Levels of a harmonic trap with a soft Coulomb centre in two dimensions, bounded by its classical partition function

In the continuum in two dimensions, H = −½∇² + V(r) (ħ = 1, unit mass), with V(r) = r²/2 + 10/√(1 + r²). Bound the lowest level E for |m| = 0, 1, 2, 3, 4, 8 and 9, from integrals of the Boltzmann factor e^(−tV). Errors, in brackets, are relative to the kinetic energy.

Bounds are rounded outwards (lower ones down, upper ones up). Errors come from the printed numbers, unless stated otherwise.

Dividing out r^|m| makes each of these levels a ground state in D = 2 + 2|m| dimensions. There the classical partition function is Z = cJ/(0.5t)^(D/2), with J = ∫r^(D−1) e^(−tV) dr and c = 2^(1−D)/Γ(D/2). Golden–Thompson gives e^(−tE) ≤ Z for every t (Symanzik's bound). One can instead bound the kinetic energy by the density's entropy (log-Sobolev), and then use Gibbs' variational principle. That raises the bound to E ≥ (D ln(e/2) − ln Z)/t, which is exact for an oscillator. For comparison, Hardy's inequality gives E ≥ min[V + 0.125(D − 2)²/r²]. From above, ψ = e^(−tV/2) has the energy ⟨V⟩ + 0.125t²⟨V′²⟩, where V′ = r − 10r/(1 + r²)^(3/2). Integrals are enclosed in interval arithmetic, and errors are measured from the middle of a validated node count's interval.

For m = 0, D = 2, c = 1/2 and 7.1742 < E < 7.1743, with a kinetic energy near 0.316.
- Symanzik, at t = 5.9: J ≈ 3.581×10⁻¹⁷ and ln Z ≈ −39.643, so E ≥ 6.719 (144%).
- Log-Sobolev, at t = 3.9: J ≈ 1.8164×10⁻¹¹, so tE is at least about 0.6137 + 26.0926, and E ≥ 6.847 (104%). Numerically, Gibbs' step causes 41% of the unrounded error.
- The trial state, at t = 1.4: ⟨V⟩ ≈ 6.8466 and ⟨V′²⟩ ≈ 1.54971, so E ≤ 7.227 (17%).

The log-Sobolev bound in the other sectors:
|m| | c | t | J | ln Z | lower
1 | 1/8 | 3.7 | 2.7833×10⁻¹⁰ | −25.3120 | 7.172 (35%)
2 | 1/64 | 3.2 | 3.6381×10⁻⁸ | −22.6981 | 7.668 (12%)
3 | 1/768 | 2.9 | 1.4959×10⁻⁶ | −21.5428 | 8.275 (5.2%)
4 | 1/12288 | 2.7 | 0.000036957 | −21.1227 | 8.959 (2.6%)
8 | 1/5284823040 | 2.3 | 3.4700 | −22.4018 | 12.141 (0.39%)
9 | 1/190253629440 | 2.3 | 36.614 | −23.7688 | 13.002 (0.28%)

The other two lower bounds, the trial state's upper bound, and the true level with its uncertified kinetic energy:
|m| | Hardy | Symanzik | trial state | E between | ⟨T⟩
1 | 6.595 (144%) | 6.905 (86%) | 7.494 (26%) | 7.3575 and 7.3576 | 0.529
2 | 6.957 (90%) | 7.206 (63%) | 7.930 (17%) | 7.7787 and 7.7788 | 0.911
3 | 7.48 (64%) | 7.58 (56%) | 8.48 (9.9%) | 8.3457 and 8.3458 | 1.36
4 | 8.11 (49%) | 8.02 (54%) | 9.12 (6.1%) | 9.0076 and 9.0077 | 1.84
8 | 11.20 (25%) | 10.15 (52%) | 12.200 (1.1%) | 12.1560 and 12.1561 | 3.87
9 | 12.05 (22%) | 10.74 (52%) | 13.049 (0.79%) | 13.0142 and 13.0143 | 4.38

Hardy beats Symanzik for |m| = 4, 8 and 9, but never beats log-Sobolev here.